Completing the square for H₈⁷⁺ as a bicapped trigonal antiprism

Nuclei 1–3 (charge 1) are at height z = 0.24, 0.36 from the z axis, at azimuths 0°, 120° and 240°; nuclei 4–6 (charge 1) are at height z = −0.24, 0.36 from the z axis, at azimuths 60°, 180° and 300°; nucleus 7 (charge 1) is at (0,0,0.96); nucleus 8 (charge 1) is at (0,0,−0.96). They are held fixed. An electron in ℝ³, at distances r₁, …, r₈ from them, has H = −½Δ − 1/r₁ − … − 1/r₈ in atomic units. We bound its ground energy E from below by an inequality that holds point by point.

Bounds are rounded outwards (lower ones down, upper ones up). Gaps, and the percentages of them closed, come from the printed numbers.

For any real vector field F, ‖∇ψ + Fψ‖² ≥ 0 shows that E is at least the infimum of W = V + ½div F − ½|F|², V being H's potential. With unit vectors uᵢ pointing away from the nuclei, div uᵢ = 2/rᵢ. So F = u₁ + u₂ + u₃ + u₄ + u₅ + u₆ + u₇ + u₈ cancels V exactly, but reaches |F| = 8 far away and proves only E ≥ −32.

The point group D₃d makes the sites within {1–6} and {7,8} equivalent. The distances are
site | to 1 | to 2 | to 3 | to 4 | to 5 | to 6 | to 7 | to 8
1 | 0 | 0.624 | 0.624 | 0.6 | 0.865 | 0.6 | 0.805 | 1.25
7 | 0.805 | 0.805 | 0.805 | 1.25 | 1.25 | 1.25 | 0 | 1.92

Keep those cusps but let F = Σ fᵢuᵢ weaken with tᵢ = rᵢ/(rᵢ + 0.6). Then V + ½div F = Σ [(fᵢ − Zᵢ)/rᵢ + ½uᵢ·∇fᵢ], Zᵢ being the charges. Tuning the coefficients, and then searching among round ones nearby, gives
f₁ = 1 − 2.2t₁ − 1.3t₁² + 1.4t₁(t₂+t₃) + 0.4t₁(t₄+t₆) − 0.2t₁t₅ + 0.7t₁t₇ + 0.5t₁t₈,
f₇ = 1 − 0.2t₇ − 2t₇² − 1.3t₇(t₁+t₂+t₃) + 0.1t₇(t₄+t₅+t₆) + 0.7t₇t₈,
and the others by symmetry. Far away every t is 1, so Σ fᵢ = 6×2.1 + 2×(−4.1) = 4.4 and W = −9.68. At some nearer points, in floating point, with W from the two rounded columns before it:
point | all tᵢ | all fᵢ | V + ½div F | ½F² | W
centroid | 0.42 0.42 0.42 0.42 0.42 0.42 0.62 0.62 | 0.76 0.76 0.76 0.76 0.76 0.76 −0.54 −0.54 | −10.210 | 0.000 | −10.210
midway 1–4 | 0.33 0.47 0.54 0.33 0.54 0.47 0.63 0.63 | 0.91 0.72 0.63 0.91 0.63 0.72 −0.64 −0.64 | −8.608 | 1.264 | −9.872
midway 1–2 | 0.34 0.34 0.47 0.46 0.53 0.53 0.55 0.67 | 0.83 0.83 0.62 0.82 0.74 0.74 −0.21 −1.02 | −9.088 | 0.928 | −10.016
midway 1–7 | 0.40 0.50 0.50 0.60 0.62 0.60 0.40 0.72 | 0.87 0.71 0.71 0.82 0.81 0.82 0.14 −1.60 | −7.351 | 2.592 | −9.943
midway 1–8 | 0.51 0.56 0.56 0.36 0.48 0.36 0.69 0.51 | 0.81 0.76 0.76 0.83 0.63 0.83 −1.22 −0.09 | −8.357 | 1.650 | −10.007
At a nucleus W stays finite, but can depend on the direction of approach: −9.07 ± 0.71 at 1 and −9.99 ± 0.24 at 7. The lowest value that a search finds is −10.245, at the distances 0.60, 0.95, 0.95, 0.46, 0.87, 0.46, 1.4, 0.80 from the nuclei. Points prove nothing between them, so interval arithmetic covers space, up to symmetry, with about 100000 boxes, and proves W ≥ −10.25 in all of them and beyond. Hence E ≥ −10.25.

W is concave in the coefficients, so tuning them is a convex problem. The proved floors below come from unrounded coefficients, tuned with a penalty on their size and a margin far away to spare boxes; the last column is the optimum without those, on sample points and uncertified. If ten million boxes give no proof, the penalty is raised, and the table counts only the last try. Gaps are measured from the top of −9.9886 ≤ E ≤ −9.9871, which 17 Sturmian shells give in 2.3 s.
terms in fᵢ | coefficients | E ≥ | gap/(−E) | boxes | time | optimum
tᵢ | 2 | −13.5 | 35% | 1000 | 0.4 s | −13.4
up to tᵢ² | 4 | −12.3 | 23% | 4000 | 0.3 s | −12.2
up to tᵢ⁴ | 8 | −11.1 | 11% | 20000 | 0.4 s | −10.9
up to tᵢ², tᵢtⱼ | 12 | −10.13 | 1.4% | 900000 | 7.5 s | −10.10
up to tᵢ³, tᵢtⱼ | 14 | −10.064 | 0.77% | 2000000 | 14 s | −10.054
up to tᵢ⁴, tᵢtⱼ, tᵢ²tⱼ, tᵢtⱼ² | 32 | −10.005 | 0.18% | 10000000 | 68 s | −9.995

From the optimum −12.2, two more powers of tᵢ close 59% of the gap, and the products tᵢtⱼ instead close 95%. Leaving out one product and its symmetric partners lowers the optimum −10.10 to −10.21 for t₁t₄ (0.6 apart), −10.20 for t₁t₇ (0.805 apart), −10.17 for t₁t₈ (1.25 apart), −10.15 for t₁t₂ (0.624 apart) and −10.13 for t₇t₈ (1.92 apart), but widens the fourth row's optimal gap by under a fifth for t₁t₅ (0.865 apart).